Effective mass along ∇x from the ground state's density, in a face-centred orthorhombic lattice with space group Fddd

In the infinite continuum, H = −∇² + (∇²√ρ)/√ρ has ground state √ρ, where

ρ = 1 + 0.3 C₁ + 0.6 C₂
C₁ = sin(x + y) sin z + cos(x − y) cos z
C₂ = sin 2x sin 2z

The coordinates are the phases of the reciprocal basis vectors, in which ∇² = ∂x² + 1.5∂y² + 0.5∂z². For small k along ∇x the lowest band is φ|k|². Bound φ = m/m*, which is also a mean-field condensate's superfluid fraction at this density.

Bounds are rounded outwards (lower ones down, upper ones up). Percentages come from the printed numbers.

For periodic u, the state √ρ exp(iκ(x + u)) has energy κ²J, where J = ⟨ρ|∇(x + u)|²⟩ is a mean over the cell. The best u is exact to order κ², so φ = min J. Subdividing the cell proves 0.36 ≤ ρ ≤ 2.03, so φ ≥ 0.36. By Cauchy–Schwarz, any conserved current also gives a lower bound. A uniform one gives φ ≥ 1/⟨1/ρ⟩ ≥ 0.85, and straight streamlines (Leggett) the mean of each line's harmonic mean, φ ≥ 0.86. At fixed x, ρ averages to 1, so no u(x) improves on φ ≤ 1.

Any u has a residual r = ∇·ρ∇(x + u), and correcting it would lower J by exactly ⟨r (−∇·ρ∇)⁻¹ r⟩. Replacing ρ there by its extremes puts the minimum between J − R/0.36 and J − R/2.03, where R = ⟨r (−∇²)⁻¹ r⟩. These nine waves are needed, with −∇²f = tf:

wave | t | mean square
f₁ = cos(x + y) sin z − sin(x − y) cos z | 3 | 1/2
f₂ = cos 2x sin 2z | 6 | 1/4
f₃ = cos(x + y) sin 3z + sin(x − y) cos 3z | 7 | 1/2
f₄ = cos 2x sin 2y | 10 | 1/4
f₅ = sin(3x + y) cos z + cos(3x − y) sin z | 11 | 1/2
f₆ = sin 2x cos 2y cos 2z | 12 | 1/8
f₇ = sin(3x + y) cos 3z − cos(3x − y) sin 3z | 15 | 1/2
f₈ = sin 4x | 16 | 1/2
f₉ = sin 4x cos 4z | 24 | 1/4

∇x·∇C₁ = f₁ and ∇x·∇C₂ = 2 f₂. So u = 0 has r = 0.3 f₁ + 1.2 f₂ and R = 0.3²×(1/2)/3 + 1.2²×(1/4)/6 ≈ 0.07500, giving 0.791 ≤ φ ≤ 0.964, which gains nothing from below. Next vary u in f₁ and f₂.

−∇·(C₁∇f₁) = (3/2) f₂ + (5/2) f₄ − 3 f₆
−∇·(C₂∇f₁) = −(1/2) f₃ + f₅ − (3/2) f₇
−∇·(C₁∇f₂) = (3/4) f₁ + (5/4) f₃ + (7/4) f₅ − (9/4) f₇
−∇·(C₂∇f₂) = 2 f₈ − 3 f₉

With coefficients c₁ and c₂, J = 1 − 0.3 c₁ − 0.6 c₂ + 1.5 c₁² + 0.225 c₁c₂ + 1.5 c₂². Near its minimum, u = 0.09 f₁ + 0.19 f₂ has J ≈ 0.9291 and
r = −0.01275 f₁ + 0.0195 f₂ − 0.04425 f₃ − 0.0675 f₄ − 0.15375 f₅ + 0.081 f₆ + 0.20925 f₇ − 0.228 f₈ + 0.342 f₉.
Then R ≈ 0.00574 (its largest parts being 28% from f₈, 25% from f₇ and 21% from f₉), so 0.913 ≤ φ ≤ 0.927. The best u has the symmetry of ∇x·∇ρ, and all such waves up to a cutoff give:

symmetrized waves in u | J ≤ | φ ≥ | φ ≤ | width/(1 − φ) | time
2 with t ≤ 6 | 0.930 | 0.913 | 0.927 | 18% | 0.9 ms
5 with t ≤ 11 | 0.9279 | 0.9157 | 0.9258 | 13% | 0.7 ms
11 with t ≤ 16 | 0.9248 | 0.9204 | 0.9240 | 4.7% | 0.9 ms
26 with t ≤ 30 | 0.92326 | 0.92230 | 0.92309 | 1.0% | 2 ms
58 with t ≤ 51 | 0.92293 | 0.92274 | 0.92290 | 0.21% | 1 ms
131 with t ≤ 90 | 0.9228460 | 0.9228350 | 0.9228440 | 0.012% | 2 ms
294 with t ≤ 156 | 0.92284089 | 0.92284054 | 0.92284083 | 0.00038% | 6 ms

So 1.08361048 ≤ m*/m ≤ 1.08361083. Second order in ρ − 1 gives 1 − 0.07500, which is provably too high, by about 2.8% of 1 − φ. Along ∇y, φ lies in [0.9761, 0.9762], so that direction is lighter. Along ∇z, φ lies in [0.9621, 0.9622], so that direction is lighter.

Changing the modulation gives:

ρ | second order | certified φ
1 + 0.15 C₁ + 0.3 C₂ | 0.9813 | [0.9814, 0.9815]
1 − 0.15 C₁ − 0.3 C₂ | 0.9813 | [0.9801, 0.9802]
1 + 0.6 C₂ | 0.9400 | [0.9363, 0.9364]
1 + 0.3 C₁ | 0.9850 | [0.9846, 0.9847]